Gap at charge neutrality of a Dirac cone in a rectangular superlattice with plane group p2mm

In the infinite plane, H = σ·p + U + mσz with p = −i∇ and

U = −0.3 C₁
m = 0.2 + 0.3 C₂
C₁ = cos x
C₂ = cos x cos y

The coordinates are the phases of the reciprocal basis vectors b₁ and b₂, the second anticlockwise of the first, and energies are in units of ħ|b₁| times the cone's velocity. Reciprocal vectors G = (h, j) have integer entries, and |G|² = h² + 0.75j². Number the bands in order as …, −1, 1, …, continuing from the bare cones. Bound Δ = min E₁(k) − max E₋₁(k).

Bounds, including those on ‖W‖ and |k| below, are rounded outwards (lower ones down, upper ones up). Percentages and bounds on Δ come from the printed numbers.

Term-by-term estimates bound the two entries of W = U + mσz: −0.4 ≤ 0.2 − 0.3 C₁ + 0.3 C₂ ≤ 0.8 and −0.8 ≤ −0.2 − 0.3 C₁ − 0.3 C₂ ≤ 0.4. So ‖W‖ ≤ 0.8.

H has no lowest level, so a truncated matrix A gives no bound by itself. In the window |E| < 0.58, and for |k| ≤ 0.662, an omitted wave keeps a margin d = |G| − 0.662 − 0.8 − 0.58. If every d is positive, the omitted block of H − E has an inverse between ±1/d, even while W is being switched on. So by the Schur complement, with N states kept, bands −1 and 1 lie between levels N/2 and N/2 + 1 of A − R and the same levels of A + R, where R = Σ W|p⟩⟨p|W/d over the omitted states. A bound counts only if it falls inside the window. Where a coarse search puts the edges:

states | least d | E₋₁ at Γ, in A | certified | E₁ at Γ, in A | certified
18 | (√3 − 0.662) − 1.38 ≈ −0.31 | −0.1775 | no bound | 0.1775 | no bound
42 | (√6.75 − 0.662) − 1.38 ≈ 0.56 | −0.17715 | [−0.17729, −0.17702] | 0.17715 | [0.17702, 0.17729]

In A, E₋₁ is too low with 18 states, and E₁ is too high with 18 states. The lattice's symmetries, with the spin turned to match and time reversed for each reflection, leave 1/4 of the zone, a quadrilateral with corners Γ = (0, 0), Y = (0, 1/2), X = (1/2, 0) and S = (1/2, 1/2).

k | bare cones | E₋₁ | E₁
Γ | 0, 0 | [−0.178, −0.177] | [0.177, 0.178]
Y | −0.43, 0.43 | [−0.397, −0.395] | [0.395, 0.397]
X | −0.50, 0.50 | [−0.467, −0.466] | [0.466, 0.467]
S | −0.66, 0.66 | [−0.500, −0.494] | [0.494, 0.500]

A is affine in k. On a triangle, the top Ritz value of A + R in the centre's states up to band −1 is convex, and so greatest at a corner. Six triangles give E₋₁ ≤ −0.125:

corners | top Ritz value there
Γ, (0, 1/4), (1/4, 1/4) | −0.132, −0.240, −0.319
Γ, (1/4, 0), (1/4, 1/4) | −0.125, −0.282, −0.327
(0, 1/4), Y, (1/4, 1/4) | −0.251, −0.380, −0.306
(1/4, 0), X, (1/4, 1/4) | −0.291, −0.456, −0.318
(1/4, 1/4), Y, S | −0.337, −0.337, −0.465
(1/4, 1/4), X, S | −0.339, −0.426, −0.461

For E₁, add to A − R a large multiple of the projector on the centre's states up to band −1. By its rank, the least eigenvalue is still at most the level that bounds E₁. That is concave, and so least at a corner. Six triangles give E₁ ≥ 0.125:

corners | least eigenvalue there
Γ, (0, 1/4), (1/4, 1/4) | 0.132, 0.240, 0.319
Γ, (1/4, 0), (1/4, 1/4) | 0.125, 0.282, 0.326
(0, 1/4), Y, (1/4, 1/4) | 0.251, 0.379, 0.305
(1/4, 0), X, (1/4, 1/4) | 0.291, 0.455, 0.317
(1/4, 1/4), Y, S | 0.337, 0.336, 0.464
(1/4, 1/4), X, S | 0.339, 0.425, 0.460

Conversely, E₋₁ ≥ −0.17729 at Γ and E₁ ≤ 0.17729 there too, so Δ ≤ 0.35458. The slack is the distance to that, as a share of its size. Now bisect the worst cell repeatedly, each half keeping its parent's bound if that is better.

triangles | max E₋₁ ≤ | min E₁ ≥ | Δ ≥ | slack | time
6 + 6 | −0.125 | 0.125 | 0.250 | 29% | 64 ms
24 + 24 | −0.17684 | 0.17684 | 0.35368 | 0.25% | 0.3 s

So 0.35368 ≤ Δ ≤ 0.35458. Discarding the cells whose bounds rule them out puts the maximum within 0.021 of Γ and the minimum within 0.021 of Γ, up to symmetry.